Partition function of an Ising spin glass on a random cubic graph

Spins σ = ±1 on sites a to h have H = −ΣJσσ′ over 12 bonds.
J = 1: bh, dg
J = −1: af, bg, cg, eh
J = 3: ac, ah, de, ef
J = −3: bc, df
Bound ln Z at kT = 3.

Bounds are rounded outwards (lower ones down, upper ones up), and the gaps between them come from the printed numbers.

As a trial state, keep only the tree ac, af, ah, bc, de, dg, eh. Correlations multiply along it, with t₁ = tanh(1/3) = 0.3215 and t₃ = tanh(1) = 0.7616, so the other bonds' J⟨σσ⟩ are: bg via cahed, −t₁²t₃⁴; bh via ca, −t₃³; cg via ahed, t₁²t₃³; df via eha, −3t₁²t₃²; ef via ha, 3t₁²t₃. Gibbs–Bogoliubov adds (3t₁²t₃ − t₃³ − 3t₁²t₃² + t₁²t₃³ − t₁²t₃⁴)/T to 8 ln 2 + 4 ln cosh(1) + 3 ln cosh(1/3), so ln Z ≥ 7.319. Retuning the tree's correlations gives 7.344, with bc moving most, to −0.68.

If a random tree contains each bond with probability ρ, then H is the mean of tree models with couplings J/ρ, and convexity bounds ln Z from above. With the two trees
ac, bh, cg, df, dg, ef, eh
ac, af, ah, bc, bg, de, ef
equally likely, ln Z ≤ 8 ln 2 + 2 ln cosh(1) + 3 ln cosh(2/3) + 2 ln cosh(2) ≤ 9.686. Weighting all spanning trees by Π|J| makes ρ = |J| times the effective resistance: it runs from about 0.43 on bh to about 0.76 on ac. The unrounded values give 9.581.

Any n sites can hold Σρ ≤ n − 1, and within that limit the best ρ evens out |J|/ρ. Taking the densest part each time, and then contracting it, gives de, df, ef, with Σ|J| = 9 for two tree bonds; then the bonds among a, b, c, h, with Σ|J| = 10 for three tree bonds; then af, bg, cg, dg, eh, with Σ|J| = 5 for two tree bonds. So ln Z ≤ 8 ln 2 + 2 ln cosh(3/2) + 3 ln cosh(10/9) + 2 ln cosh(5/6) ≤ 9.446, whatever the signs.

Splitting Z by the relative signs of some spins merges them into one, which feels the sum of their fields. Each line bounds one branch's ln Z with its own best ρ, after any constant ΣJσσ′/T among the merged spins.
d = e: field g − h; 1 + 7 ln 2 + 3 ln cosh(10/9) + 2 ln cosh(2/3) + ln cosh(1/3) ≤ 7.885
d = −e: field −6f + g + h; −1 + 7 ln 2 + ln cosh(2) + 3 ln cosh(10/9) + 2 ln cosh(5/6) ≤ 7.366
d = e = b: field −3c; 1 + 6 ln 2 + 3 ln cosh(1) + 2 ln cosh(1/3) ≤ 6.5694
d = e = −b: field 3c + 2g − 2h; 1 + 6 ln 2 + 3 ln cosh(11/9) + ln cosh(1) + ln cosh(1/3) ≤ 7.4841
d = −e = b: field −3c − 6f + 2h; −1 + 6 ln 2 + ln cosh(2) + 3 ln cosh(4/3) + ln cosh(1/3) ≤ 6.6606
d = −e = −b: field 3c − 6f + 2g; −1 + 6 ln 2 + ln cosh(2) + 2 ln cosh(7/6) + 2 ln cosh(1) ≤ 6.4836
d = e = b = a: field −f + 3h; 1 + 5 ln 2 + ln cosh(1) + 2 ln cosh(1/3) ≤ 5.0087
d = e = b = −a: field −6c + f − 3h; 1 + 5 ln 2 + ln cosh(2) + ln cosh(1) + 2 ln cosh(1/3) ≤ 6.3337
d = e = −b = a: field 6c − f + 2g + h; 1 + 5 ln 2 + ln cosh(2) + ln cosh(1) + 2 ln cosh(1/3) ≤ 6.3337
d = e = −b = −a: field f + 2g − 5h; 1 + 5 ln 2 + ln cosh(5/3) + ln cosh(2/3) + 2 ln cosh(1/3) ≤ 5.7910
d = −e = b = a: field −7f + 5h; −1 + 5 ln 2 + ln cosh(7/3) + ln cosh(5/3) + ln cosh(1/3) ≤ 5.1785
d = −e = b = −a: field −6c − 5f − h; −1 + 5 ln 2 + ln cosh(2) + ln cosh(5/3) + 2 ln cosh(1/3) ≤ 4.9085
d = −e = −b = a: field 6c − 7f + 2g + 3h; −1 + 5 ln 2 + ln cosh(7/3) + ln cosh(2) + 2 ln cosh(1) ≤ 6.3079
d = −e = −b = −a: field −5f + 2g − 3h; −1 + 5 ln 2 + ln cosh(5/3) + ln cosh(1) + ln cosh(2/3) + ln cosh(1/3) ≤ 4.1702
The table sums Z over these branches and those of further splits, giving each its own retuned tree for the lower bound. The spins are picked greedily for the upper bound, in an untimed search. Gaps are relative to ln Z − 8 ln 2, which by enumeration is 2.144.
spins merged | ln Z ≥ | ln Z ≤ | gap | time
de | 7.618 | 8.352 | 34% | 0.07 s
deb | 7.599 | 8.276 | 32% | 0.08 s
deba | 7.688 | 7.836 | 6.9% | 0.06 s
debac | 7.689 | 7.690 | 0.047% | 0.02 s

Of two rings of 3 bonds, all are frustrated; of two rings of 4 bonds, acbh is frustrated. Enumeration gives the levels −14 (×4), −12 (×10), −10 (×18), −8 (×28), … and ln Z = 7.689. Bethe's choice ρ = 1 gives 8.475, which the bounds already show to be too high. At other temperatures, without branching, ln Z is bounded as follows.
T | tree ≥ | exact | reweighted ≤
12 | 5.69 | 5.73 | 5.84
6 | 6.08 | 6.22 | 6.68
3/2 | 11.17 | 11.48 | 16.81
3/4 | 20.13 | 20.23 | 32.70